Proving the ground-state spin of a seven-site cluster with 12 bonds as the repulsion varies

The seven sites have one orbital each, and the 12 bonds are 1–2–3–4–5–6, 1–4, 1–5, 1–7, 2–4, 2–6, 2–7 and 3–7. The Hamiltonian is H = −t Σ hᵢⱼ + U Σ nᵢ↑nᵢ↓, where hᵢⱼ = Σσ (c†ᵢσ cⱼσ + h.c.) hops along a bond. Here t = −1, so energies are in units of |t|.

E(S) is the finite model's lowest energy with eight electrons and total spin S. Which spin is lowest at each point of 0.25 ≤ U ≤ 2?

Lower bounds are rounded down, intervals where the spin is proved are rounded inwards, and those that contain a crossing outwards. Percentages come from the printed intervals.

The one-electron levels are −2.210, −2, −0.801, 0, 0.285, 1.092 and 3.634, so eight free electrons close a shell below a gap of 0.285. Values on a grid prove nothing in between, but each E is a minimum of functions linear in U, and so is concave. It therefore lies above the chord through any two lower bounds, between their points, and below the straight line ⟨H(U)⟩ of any one trial state, whose slope is that state's number of doubly occupied sites. The lower bounds below come from verified Cholesky factorizations (the numbers of multiplets are 490 for S = 0 and 588 for S = 1; 0.8 s in all), and the lines from the lowest state at each point, rounded upwards.

U | E(0) ≥ | line above E(0) | E(1) ≥ | line above E(1) | other spins ≥
0.25 | −9.4180 | −10.0132 + 2.3813U | −9.2135 | −9.7306 + 2.0687U | −7.4212
0.97 | −7.7678 | −9.9024 + 2.2007U | −7.7681 | −9.6558 + 1.9463U | −6.2312
1 | −7.7019 | −9.8948 + 2.193U | −7.7098 | −9.6508 + 1.9412U | −6.1825
2 | −5.6811 | −9.2982 + 1.8086U | −5.8529 | −9.4012 + 1.7743U | −4.6005

The lines above E(1) from U = 1 and 2 meet at U ≈ 1.4955, at a height of −6.7477. The nearest rival chord, under E(0), is at −6.7006 there and clears both ends too, so S = 1 on that whole interval. The points were chosen one at a time, each near the middle of a long stretch that was still open. Using every interval's chords and the lines from its two ends, they decide this much:

point added | proved | share of the range left open
0.25 and 2 | S = 0 on (0.25, 0.69); S = 1 on (1.53, 2) | 48%
1 | S = 0 on (0.25, 0.957); S = 1 on (0.978, 2) | 1.2%
0.97 | S = 0 on (0.25, 0.968); S = 1 on (0.97, 2) | 0.11%

The singlet and the triplet cross somewhere in 0.968 ≤ U ≤ 0.970. At U = 0.97 their lines' slopes are 2.2007 and 1.9463, so raising U favours the triplet.